Ground-state bootstrap of a Kerr oscillator and one linear mode

Bosonic modes a and b have, with no cut-off on the number of quanta,
  H = a†²a² − a†a + b†b + (a†b† + ab).
Bound its lowest eigenvalue E₀ on both sides.

Bounds are rounded outwards (lower ones down, upper ones up). Widths, growth factors and percentages come from the printed numbers, and keep two significant digits.

H conserves a†a − b†b. Means are taken in a ground state, averaged over all phase rotations that fix H and complex conjugation, so they are real. The equations of motion are
  [a, H] = 2a†a² − a + b†
  [b, H] = a† + b
Stationarity, ⟨[O, H]⟩ = 0, gives
  O = ab: 2⟨a†a²b⟩ + ⟨a†a⟩ + ⟨b†b⟩ + 1 = 0
No operator lowers the ground energy, so ⟨O†[H, O]⟩ ≥ 0:
  O = a: −2⟨a†²a²⟩ + ⟨a†a⟩ − ⟨ab⟩ ≥ 0
  O = a†: 2⟨a†²a²⟩ + 3⟨a†a⟩ + ⟨ab⟩ − 1 ≥ 0
  O = b: −⟨ab⟩ − ⟨b†b⟩ ≥ 0
  O = b†: ⟨ab⟩ + ⟨b†b⟩ + 1 ≥ 0
  O = a†a: −⟨ab⟩ ≥ 0
  O = a†b: 2⟨a†²b†a²b⟩ − ⟨a†a²b⟩ + 2⟨a†b†ab⟩ + ⟨b†ab²⟩ − 2⟨ab⟩ − 2⟨b†b⟩ ≥ 0

A product of two consecutive integers is nonnegative, so it may be subtracted:
  H − 0.9748(a†a − 1)(a†a − 2) − 0.0252(a†a − 2)(a†a − 3) = 1.0504a†a + (a†b† + ab) + b†b − 2.1008
This equals −2.9128 + Σ v†Gv, where the positive pivots of G's Gaussian elimination show that it is a sum of squares:
  v = (b, a†), G = [0.55, 0.445; 0.445, 0.362], pivots ≈ 0.55, 0.0020
    v†Gv = 0.362a†a + 0.445(a†b† + ab) + 0.55b†b + 0.362
  v = (b†, a), G = [0.45, 0.555; 0.555, 0.6884], pivots ≈ 0.45, 0.0039
    v†Gv = 0.6884a†a + 0.555(a†b† + ab) + 0.45b†b + 0.45
So E₀ ≥ −2.9128. With squares only, the optimum has ⟨(a†a − 1)(a†a − 2)⟩ = −0.25, which no whole number of quanta allows. Imposing (a†a − 1)(a†a − 2) ≥ 0 and (a†a − 2)(a†a − 3) ≥ 0, chosen near the mean number of quanta that diagonalization gives, closes 20% of its distance from the best upper bound found below.

By themselves, squares O†O with O above weight 2 add nothing, since their leading terms can't cancel. They count in the rows that impose both ⟨O†O⟩ ≥ 0 and ⟨O†[H, O]⟩ ≥ 0, which do not use the products. The weights are 1 for a and 2 for b. The table has the least and greatest ⟨H⟩ that the constraints allow, for all O up to a weight, from exactly checked semidefinite duals. The width between them is relative to 1.00, the best upper bound's gain over the best coherent state, whose energy is about −1.

constraints | free moments | lower | upper | width | seconds
squares only | 4 | −3.125 | none | — | 0.03
squares and such products | 4 | −2.899 | none | — | 0.04
both, weight 2 | 5 | −3.125 | −1.198 | 1.9 | 0.07
both, weight 3 | 9 | −2.550 | −1.511 | 1.0 | 0.6
both, weight 4 | 14 | −2.045 | −1.906 | 0.14 | 0.3
both, weight 5 | 19 | −2.0081 | −1.9953 | 0.013 | 0.4
both, weight 6 | 26 | −2.00051 | −1.99999990 | 5.1×10⁻⁴ | 1
both, weight 7 | 33 | −2.0000022 | −1.99999999 | 2.2×10⁻⁶ | 2

A trial state with 30 oscillator states a mode gives E₀ ≤ −1.99999999. With constraints left out at weight 5, each bound's distance from the opposite end of the best interval, [−2.0000022, −1.99999999], grows by the factor in brackets:

restriction | lower | upper
O above weight 2 only annihilates | −3.125 (×140) | −1.198 (×170)
O above weight 2 has at most one creation operator | −2.051 (×6.3) | −1.799 (×43)
no O above weight 2 mixes modes | −2.148 (×18) | −1.607 (×84)
⟨O†[H, O]⟩ ≥ 0 only to weight 4, stationarity kept | −2.025 (×3.1) | −1.942 (×12)
⟨O†O⟩ only to weight 4 | −2.021 (×2.6) | −1.9909 (×1.9)

With ⟨H⟩ at most the trial state's energy, the constraints bound other means, beside uncertified values. Diagonalization finds the two lowest levels within 10⁻⁸ of each other. The bounds cover every ground state's symmetry average.

mean of | certified at weight 5 | an optimum with squares only
a†a | [1.29, 1.44] | 1.53
b†b | [0.43, 1.30] | 1.53
a†²a² | [0.989, 1.005] | 0.81
a†b† + ab | [−3.1, −1.9] | −3.94
a†b†ab | [0.9, 2.3] | not fixed

The best coherent state, rounded to a = −1 and b = 1, gives E₀ ≤ −1.000.